Exactly solvable pieces for the SU(4) Heisenberg model on the J₁–J₂ body-centred cubic lattice, J = (1, 1/3)

SU(4) spins, each with four colours, sit on the infinite J₁–J₂ body-centred cubic lattice. Its 3D cell has one site (A), and A(1,0,0) is A shifted by (1,0,0) cells. Each cell's seven bonds form two symmetry classes:
class 1, J₁ = 1: A–A(1,0,0), A–A(0,1,0), A–A(0,0,1), A–A(1,1,1) (first neighbours, making a connected net)
class 2, J₂ = 1/3: A–A(1,1,0), A–A(1,0,1), A–A(0,1,1) (second neighbours, making separate nets)
H = Σ J Pᵢⱼ counts each bond once, and Pᵢⱼ swaps two sites' colours. Bound the ground-state energy per site, e.

Decimal bounds are rounded outwards (lower ones down, upper ones up). Gaps and percentages come from the printed numbers.

Let pₖ be the mean of ⟨P⟩ over class k. The classes have 4 and 3 bonds per site, so e = 4p₁ + p₂. An operator inequality on a small piece, averaged over its symmetry copies, constrains p₁ and p₂ in any state. Minimizing e under such constraints gives a lower bound. A piece's sites are numbered as listed. The sum C of all swaps within a set equals Σ (column − row) over the boxes of its Young diagram, which has at most four rows, and subsets' diagrams combine by the Littlewood–Richardson rule. Diagrams are given by row lengths, in the order of the C terms.

Single bonds allow −1 ≤ p₁, p₂ ≤ 1, so e ≥ −5, with the optimum p = (−1, −1).

Stars.
(a) On the eight-arm star {A, A(1,0,0), A(−1,0,0), A(0,1,0), A(0,−1,0), A(0,0,1), A(0,0,−1), A(1,1,1), A(−1,−1,−1)}, P₁₂+P₁₃+P₁₄+P₁₅+P₁₆+P₁₇+P₁₈+P₁₉ = C(1…9) − C(2…9) has minimum −3, at [3,3,2,1] [3,3,2] (C = −3, 0), [4,2,2,1] [4,2,2] (C = −1, 2), [4,3,1,1] [4,3,1] (C = 1, 4) and others, and next −2. Its eight bonds of class 1 give 8p₁ ≥ −3, which the last optimum's −8 violates.
(b) On the 14-arm star {A, A(1,0,0), A(−1,0,0), A(0,1,0), A(0,−1,0), A(0,0,1), A(0,0,−1), A(1,1,0), A(−1,−1,0), A(1,0,1), A(−1,0,−1), A(0,1,1), A(0,−1,−1), A(1,1,1), A(−1,−1,−1)}, the sum of the 14 swaps = C(1…15) − C(2…15) has minimum −3, at [5,5,4,1] [5,5,4] (C = 10, 13), [6,4,4,1] [6,4,4] (C = 12, 15), [6,5,3,1] [6,5,3] (C = 14, 17) and others, and next −2. Its eight class-1 and six class-2 bonds give 8p₁ + 6p₂ ≥ −3, which the last optimum's −14 violates.
By (a) and (b), e = (1/3)(8p₁) + (1/6)(8p₁ + 6p₂) ≥ −1 − 1/2 = −3/2, now at p = (−3/8, 0).

Simplices gain nothing, as p = (−3/8, 0) still satisfies the one inequality kept for these pieces: 2p₁ + p₂ ≥ −3, from equal weights on the triangle {A, A(1,0,0), A(0,0,−1)}.

Complete multipartite pieces.
(c) On the complete bipartite graph of 2 + 4 sites {A, A(1,1,0), A(1,0,0), A(0,1,0), A(0,0,−1), A(1,1,1)}, P₁₃+P₁₄+P₁₅+P₁₆+P₂₃+P₂₄+P₂₅+P₂₆ = C(1…6) − C(3…6) − C(1,2) has minimum −4, at [2,2,1,1] [2,2] [1,1] (C = −5, 0, −1), [3,1³] [3,1] [1,1] (C = −3, 2, −1), [2,2,1,1] [2,1,1] [2] (C = −5, −2, 1) and others, and next −3. Its eight bonds of class 1 give 8p₁ ≥ −4, which the last optimum's −3 satisfies.
They gain nothing, as p = (−3/8, 0) still satisfies all 9 inequalities kept for these pieces. The others aren't listed here.

Pieces with weighted inner bonds gain nothing, as p = (−3/8, 0) still satisfies all 58 inequalities kept for these pieces, which aren't listed here.

Trial states give upper bounds.
A group of n sites, antisymmetrized in n colours, has P = −1 inside. Between groups of n and m sites with s colours in common, ⟨P⟩ = s/(nm).
Colour {A, A(−1,0,0), A(0,1,1)} with 1,2,3 and {A(0,0,1)} with 4, and repeat by (1,1,2), (1,−1,0) and (0,1,−1). Then p₁ = (2 × (−1) + 8 × 0 + 6 × 1/3)/16 = 0 and p₂ = (−1 + 6 × 0 + 5 × 1/3)/12 = 1/18, so e ≤ 1/18 < 0.0556.
Colour {A, A(0,−1,0), A(0,0,1), A(−1,−1,0)} with 1,2,3,4, and repeat by (1,2,1), (1,0,1) and (1,0,−1). Then p₁ = (4 × (−1) + 12 × 1/4)/16 = −1/16 and p₂ = (2 × (−1) + 10 × 1/4)/12 = 1/24, so e ≤ −5/24 < −0.2083.
Random colours have e = 5/4, and the second state gains 35/24 on that.

Each row keeps the pieces above it, except in the last column. Gaps run from the exact fractions above to the −5/24 of the second state, relative to that gain.
pieces added | inequalities kept for these pieces (the strongest for each left side) | e ≥ | gap | e ≥ from these and single bonds
single bonds | 4 | −5.0000 | 329% | −5.0000
stars | 6 | −1.5000 | 89% | −1.5000
simplices | 1 | −1.5000 | 89% | −5.0000
complete multipartite pieces | 9 | −1.5000 | 89% | −2.2500
pieces with weighted inner bonds | 58 | −1.5000 | 89% | −2.5000
The last column also rests on:
  7p₁ + 6p₂ ≥ −5, from equal weights on the complete multipartite graph of 1 + 1 + 6 sites {A, A(1,0,0), A(0,−1,0), A(0,0,−1), A(1,1,0), A(1,0,1), A(0,−1,−1), A(1,1,1)}
  16p₁ + 4p₂ ≥ −10, from weights 3 (3–5, 3–6, 4–5, 4–6) and 1 (1–3, 1–4, 1–5, 1–6, 2–3, 2–4, 2–5, 2–6) on the octahedron {A, A(1,−1,0), A(1,0,0), A(0,−1,0), A(1,0,1), A(0,−1,−1)}
  for complete multipartite pieces, e = (17/48)(8p₁) + (1/6)(7p₁ + 6p₂) ≥ −17/12 − 5/6 = −9/4
  for pieces with weighted inner bonds, e = (1/4)(16p₁ + 4p₂) ≥ −5/2
Of the inequalities kept in all rows together, 68 aren't printed above, as no bound in the table needs them.

So −1.5000 ≤ e ≤ −0.2083. The second state leaves slack 5/2 in (a) and 11/4 in (b). Multiplied by 1/3 and 1/6, that is 65% and 35% of the gap of 31/24. With e ≤ −5/24, single bonds and the lettered inequalities force −0.375 ≤ p₁ ≤ 0.110; p₂ ≥ −0.646.

Varying J₂ alone also uses:
  6p₂ ≥ −3, from equal weights on the six-arm star {A, A(1,1,0), A(−1,−1,0), A(1,0,1), A(−1,0,−1), A(0,1,1), A(0,−1,−1)}
The bound is then a broken line:
J₂ | optimal p | e ≥
0 to 1 | (−3/8, 0) | −3/2
1 to 2 | (0, −1/2) | −(3/2)J₂